11 repelling beads joined by 15 springs

Classical beads a to k move in a plane. Each of the springs ab, bc, bh, cd, ch, de, dg, di, ef, ej, fg, fj, gh, gi, jk has the energy r²/2, and each of the 55 pairs of beads adds −ln r, r being their distance. Springs can cross. Enclose the lowest energy E₀.

Bounds are rounded outwards (lower ones down, upper ones up), the best c down, and energies in other dimensions up. Unless stated otherwise, gaps come from the printed bounds.

For any w > 0, −ln r ≥ m(w) − wr²/2 with m = (1 + ln w)/2, and equality at w = 1/r². Giving each pair a weight w leaves Σ m(w) plus a quadratic form in the positions, with the matrix Ω = L − L(w), where L is the springs' graph Laplacian and L(w) that of the weights. So Ω ⪰ 0 proves E₀ ≥ Σ m(w).

Equal weights. The degrees are 1, 3, 3, 4, 3, 3, 4, 3, 2, 3, 1, and det(λ − L) = λ(λ − 3)(λ − 4)(λ − 6)(λ³ − 6λ² + 8λ − 2)(λ⁴ − 11λ³ + 40λ² − 54λ + 22). Its lowest nonzero root, 0.3249, must cover the eigenvalue 11w of L(w), so w = 0.02953 (rounded down) and E₀ ≥ −69.37.

Paths. There are 15, 18, 12, 7, 2, 1 pairs at graph distances D = 1, 2, 3, 4, 5, 6. Try w = c/D². By Cauchy–Schwarz a pair's r² is at most D times the sum of r² along a shortest path, so it loads each spring there by c/D, shared equally among such paths. The loads, divided by c, are
cd de fg gh: 1 + 4/2 + (9/2)/3 + 3/4 + 1/5 + (1/2)/6 = 5.5333
ab jk: 1 + 2/2 + 2/3 + 3/4 + 1/5 + 1/6 = 3.7833
bc bh ej fj: 1 + 2/2 + (5/2)/3 + 2/4 + 1/5 + (1/2)/6 = 3.6167
di gi: 1 + 2/2 + 1/3 + 1/4 = 2.5833
dg: 1 + 2/2 + (2/3)/3 = 2.2222
ch ef: 1 + 1/2 + (2/3)/3 = 1.7222
Loads up to 1 keep Ω ⪰ 0, so c ≈ 0.1807. The unrounded c gives m ≈ −0.3554, −1.0485, −1.4540, −1.7417, −1.9648, −2.1472 and E₀ ≥ −59.93. Testing Ω directly allows c = 0.2343, for −52.79.

Free weights. E is convex in the Gram matrix of the beads, so its minimum in 10 dimensions is easy to find, and its unrounded distances give the best w, here rounded down.
pairs | D | r | w | m | r in 2D
ab jk | 1 | 1.913 | 0.273 | −0.1491 | 1.91
bc bh ej fj | 1 | 1.852 | 0.291 | −0.1172 | 1.84–1.86
cd de fg gh | 1 | 2.632 | 0.144 | −0.4690 | 2.59–2.67
ch ef | 1 | 0.974 | 1.05 | 0.5244 | 0.93
dg | 1 | 1.038 | 0.928 | 0.4626 | 0.84
di gi | 1 | 1.279 | 0.611 | 0.2537 | 0.89–1.74
ac ah ek fk | 2 | 3.732 | 0.0718 | −0.8169 | 3.72–3.74
bd bg dj gj | 2 | 4.449 | 0.0505 | −0.9929 | 4.38–4.50
ce fh | 2 | 5.209 | 0.0368 | −1.1511 | 5.12–5.31
cg df dh eg | 2 | 2.818 | 0.125 | −0.5397 | 2.70–2.86
ci ei fi hi | 2 | 3.070 | 0.106 | −0.6222 | 2.93–3.35
ad ag dk gk | 3 | 6.353 | 0.0247 | −1.3505 | 6.29–6.40
be bf cj hj | 3 | 7.002 | 0.0203 | −1.4486 | 6.94–7.07
bi ij | 3 | 4.722 | 0.0448 | −1.0528 | 4.78
cf eh | 3 | 5.299 | 0.0356 | −1.1677 | 5.29
ae af ck hk | 4 | 8.906 | 0.0126 | −1.6870 | 8.84–8.98
ai ik | 4 | 6.587 | 0.023 | −1.3861 | 6.64
bj | 4 | 8.755 | 0.013 | −1.6714 | 8.76
aj bk | 5 | 10.657 | 0.0088 | −1.8665 | 10.66
ak | 6 | 12.555 | 0.00634 | −2.0304 | 12.55
Ω has the diagonal 0.471, 1.937, 1.107, 1.773, 1.107, 1.107, 1.773, 1.107, 0.218, 1.937, 0.471, and exact elimination finds only the positive pivots 0.471, 0.814, 0.656, 0.800, 0.331, 0.885, 0.179, 0.02, 0.003, 0.02. So E₀ ≥ −47.41. Weights of 14 digits (<0.01 s) give −47.35, and with the best of 150 descents in 2D,
−47.35 ≤ E₀ ≤ −47.04.

Relative to the spring energy, which the virial theorem fixes at 27.5, the gap is 81% with equal weights, 47% with paths, 21% with the best c and 1.1% with free weights. The relaxed optimum spans 3 dimensions (numerically), with Σx² = 144, 3.10, 1.49 along its principal axes. The trial has Σx² = 144, 4.82. Of the gap, from unrounded values, 5.2% is the quadratic form Ω, and the tangents lose 94.8%, led by the rows of di (71.8%), dg (12.3%) and ci (6.8%). The best energies found in 1D (−45.37) and in 3D (−47.34) obey the same bound.